Six-state clock model on the spinel cation lattice, with J₁, J₂ and J₃

The infinite spinel cation lattice has sites (1,1,−3), (3,−1,−1) of type A and (0,0,0), (2,2,0), (2,0,2), (0,2,2) of type B, repeated with periods (4,4,0), (4,0,4) and (0,4,4), with metric R² = x² + y² + z². Each site has an angle φ that is a multiple of 60°, and H = Σ 2J cos(φᵢ − φⱼ), counting each pair once, with couplings labelled by symmetry class.

class | R² | example | pairs per site
1 | 8 | (0,0,0) to (2,2,0), B–B | 2
2 | 11 | (−3,1,1) to (0,0,0), A–B | 4
3 | 12 | (−1,3,−1) to (−3,1,1), A–A | 2/3

Bound the ground-state energy per site, E₀, for (J₁, J₂, J₃) = (2, −1, −1) and (−8, 3, 7).

With spatial averages C = ⟨2cos(φᵢ − φⱼ)⟩, the energy per site is E = 2J₁C₁ + 4J₂C₂ + (2/3)J₃C₃. An inequality that holds in every state of a small cluster can be averaged over all the cluster's symmetry images. That makes it a linear constraint on these moments in any configuration, periodic or not. Below, a, b, c, … are the values on a cluster's sites, in order, and brackets give the classes of their pairs. Each step adds a constraint that the last optimum violates, and minimizes E again. The steps were picked from a wider search, with the final certificate known.

For (2, −1, −1), E = 4C₁ − 4C₂ − (2/3)C₃. Term by term, E ≥ −52/3 at the moments (C₁, C₂, C₃) = (−2, 2, 2).
On the triangle a (0,0,0), b (−3,1,1), c (0,2,2) [ac in class 1; ab, bc in 2], with [ab] for 2cos(a − b), −3[ab] + 2[ac] − 3[bc] ≥ −8 in all 6³ states, so L₁ = 4 + C₁ − 3C₂ ≥ 0. It was −4 at the last optimum; now linear programming gives E ≥ −12 at (−2, 2/3, 2).
On the equilateral triangle a (0,0,0), b (2,2,0), c (2,0,2) [all pairs in class 1], [ab] + [ac] + [bc] ≥ −3 in all 6³ states, so L₂ = 1 + C₁ ≥ 0. It was −1; now E ≥ −28/3 at (−1, 1, 2).
On a (−1,3,−1), b (0,0,0), c (2,2,0), d (−3,1,1), e (2,0,2), f (0,2,2), g (−1,−1,3), add these lines, whose means follow the arrows:
  6[bf] + 4([bc] + [be] + [cf] + [ef]) + 2[ce] → 24C₁
  [bd] + [df] − 4([ab] + [ac] + [af] + [bg] + [eg] + [fg]) → −22C₂
  −([ad] + [dg]) → −2C₃
Over 6⁷ states the least sum is −32, so L₃ = 16 + 12C₁ − 11C₂ − C₃ ≥ 0. It was −9; now E ≥ −484/75 at (2/25, 34/25, 2).
On the sites of L₃, add:
  10[bf] + 8([bc] + [be] + [cf] + [ef]) + 4[ce] → 46C₁
  −6([ab] + [af] + [bg] + [fg]) − 9([ac] + [eg]) → −42C₂
  −6([ad] + [dg]) → −12C₃
Over 6⁷ states the least sum is −72, so L₄ = 36 + 23C₁ − 21C₂ − 6C₃ ≥ 0. It was −68/25; now E ≥ −56/9 at (0, 4/3, 4/3).
On the sites of L₃, add:
  18[bf] + 8([bc] + [be] + [cf] + [ef]) + 2[ce] → 52C₁
  [bd] + [df] − 10([ac] + [eg]) − 12([ab] + [af] + [bg] + [fg]) → −66C₂
  −([ad] + [dg]) → −2C₃
Over 6⁷ states the least sum is −80, so L₅ = 40 + 26C₁ − 33C₂ − C₃ ≥ 0. It was −16/3; now E ≥ −253/42 at (−15/28, 3/4, 37/28).
The certificate is E + 253/42 = (17/224)L₃ + (31/336)L₄ + (25/672)L₅, in which no term is negative. From above, a search of periodic cells suggests φ = 60° at (6,0,−18), (−2,0,−2), (0,6,−2), (0,−8,0), (0,16,0), (0,2,2), (4,0,4), (0,−6,10); φ = 180° at (0,6,−18), (2,0,−14), (4,2,−10), (6,0,−2), (4,4,0), (0,24,0), (0,−2,6), (−6,0,10), (2,0,10), (0,0,16); φ = 300° at (3,7,−9), (3,3,−5), (1,1,−3), (3,−1,−1), (1,−3,1), (5,9,1), (5,17,1), (−9,−9,3), (−5,−5,3), (3,−5,3), (3,3,3), (1,−7,5), (1,1,5), (1,1,21); φ = 240° at (2,0,−22), (4,2,−18), (0,2,−14), (3,3,−13), (2,4,−10), (2,0,−6), (0,−2,−2), (4,2,−2), (7,3,−1), (−2,−10,0), (−14,−6,0), (2,−6,0), (−16,0,0), (−8,0,0), (0,0,0), (8,0,0), (10,2,0), (−2,6,0), (4,12,0), (2,18,0), (4,20,0), (−19,1,1), (5,1,1), (1,13,1), (1,21,1), (0,−14,2), (4,−2,2), (2,0,2), (−13,−5,3), (−9,−1,3), (−1,−1,3), (0,4,4), (−10,0,6), (−2,0,6), (0,2,10), (1,1,13); otherwise φ = 0°, with periods (4,4,8), (−4,8,4), (16,16,−16) (108-site cell). Per cell 2cos(φᵢ − φⱼ) sums to −108 over 216, 304 over 432 and 88 over 72 pairs, and the moments are (−1/2, 19/27, 11/9), so −253/42 ≤ E₀ ≤ −152/27. The gap, (17/224)·(28/27) + (31/336)·(43/18) + (25/672)·(23/9) = 149/378, comes from L₃ = 28/27, L₄ = 43/18 and L₅ = 23/9. The search did not close it.
Relative to the ordering energy (a uniformly random configuration’s energy minus this one’s), 152/27, the gap went 208%, 113%, 66%, 15%, 11%, 7.0%, and dropping one constraint widens it to 8.6% (L₃), 12% (L₄) or 11% (L₅). The simpler choice of φ = 240° at (0,4,4); φ = 180° at (0,−2,−2), (2,2,0); φ = 120° at (0,2,−6), (3,−1,−1), (−6,2,0), (5,1,1), (2,0,2); φ = 60° at (2,0,−6), (1,5,1), (−1,−1,3), (3,3,3), (1,1,5); otherwise φ = 0°, with periods (4,0,4), (0,8,0), (−4,4,8) (18-site cell) has moments (−1/2, 11/18, 5/3), so the certificate's nonzero terms are L₃ = 29/18, L₄ = 5/3 and L₅ = 31/6, and it lies (17/224)·(29/18) + (31/336)·(5/3) + (25/672)·(31/6) = 59/126 above the lower bound.

For (−8, 3, 7), E = −16C₁ + 12C₂ + (14/3)C₃. With L₁ to L₅, E ≥ −196/3 at (2, −2, −2).
On (−1,3,−1), (0,0,0), (−3,1,1) [ab, bc in 2; ac in 3], 3[ab] + 2[ac] + 3[bc] ≥ −8 in all 6³ states, so L₆ = 4 + 3C₂ + C₃ ≥ 0. It was −4; now E ≥ −148/3 at (2, −2/3, −2).
On the sites of L₆, [ab] + 2[ac] + [bc] ≥ −4 in all 6³ states, so L₇ = 2 + C₂ + C₃ ≥ 0. It was −2/3; now E ≥ −146/3 at (2, −1, −1).
The certificate is E + 146/3 = (11/3)L₆ + L₇ + 16(2 − C₁). Take φ = 300° where x ≡ 1 mod 4; φ = 180° for 3; otherwise φ = 60° (6-site cell). Per cell 2cos(φᵢ − φⱼ) sums to 24 over 12, −24 over 24 and −4 over 4 pairs, which matches the optimum, so E₀ = −146/3.
Relative to the ordering energy, 146/3, the gap went 34%, 1.4%, 0, and dropping one constraint reopens it to 15% (L₆) or 1.4% (L₇). For general couplings the multipliers are (6J₂ − J₃)/3 on L₆, J₃ − 2J₂ on L₇ and −2J₁ on (2 − C₁). Varying J₃ alone, the proof holds for 6 ≤ J₃ ≤ 18. Below 6 the structure is beaten by φ = 240° on type A and φ = 60° on type B, with moments (2, −2, 2).

The searches whose results were kept took 4 s.